The saturation field of a spin-½ Heisenberg strip with two sites, one pentagon and one hexagon per cell

Each cell n ∈ ℤ has spins aₙ and bₙ of length ½ (ħ = 1), and

H = H₀ − h Sᶻ_total, with H₀ = Σₙ [aₙ·aₙ₊₁ + 2 (aₙ·bₙ₊₁ + bₙ·aₙ₊₂)].

Bracket h_sat, the least h at which the polarized state is a ground state.

Upper bounds are rounded up.

The polarized state has ⟨H₀⟩ = 1/4 + 2 × 2 × 1/4 = 1.25 per cell. A magnon (one spin lowered by a step) of momentum k costs an eigenvalue of h + T, where the Hermitian matrix T has

T_aa = −3 + cos k, T_bb = −2, T_ab = e^(ik) + e^(−2ik).

With u = cos k, det(h + T) = h² + uh − 5h − 8u³ + 4u + 4. This is h(h − 4) at k = 0 and (h − 4)(h − 2) at k = π. Over all k, the largest root in h occurs at k ≈ 0.709π. Below it a magnon lowers the energy, so h_sat ≥ h₁ ≈ 4.924476.

For each spin let ν = ½ − Sᶻ and β = S⁺. Then, summing the quadratic form over sites, H = const + β†(h + T)β + V, with

V = Σₙ [ν(aₙ)ν(aₙ₊₁) + 2 [ν(aₙ)ν(bₙ₊₁) + ν(bₙ)ν(aₙ₊₂)]].

Every part is nonnegative at h₁, so h_sat = h₁ exactly.

For comparison, H is the sum of the translates of

K = (1/2) (a₁·a₂ + a₂·a₃) + 2 (a₁·b₂ + b₁·a₃) − h[(1/3) (aᶻ₁ + aᶻ₂ + aᶻ₃) + (1/2) (bᶻ₁ + bᶻ₂)],

whose polarized state lies below all its states with 1, 2, 3 and 4 magnons beyond h ≈ 5.660, 5.549, 3.692 and 1.365 respectively (no larger number needs more than the highest of these), so h_sat ≤ 5.660. Adding to K the best terms that cancel between translates gives 4.92448.

With coupling g on aₙ·bₙ₊₁ + bₙ·aₙ₊₂, the cluster a₁…a₄ confirms each h₁ as h_sat to 0.00001:

g | h₁ | reached at
−2 | 0.9245 | k ≈ 0.709π
0.5 | 2.5 | k = π
1 | 3.1201 | k ≈ 0.783π
3 | 6.8636 | k ≈ 0.692π
4 | 8.8342 | k ≈ 0.685π
6 | 12.8054 | k ≈ 0.678π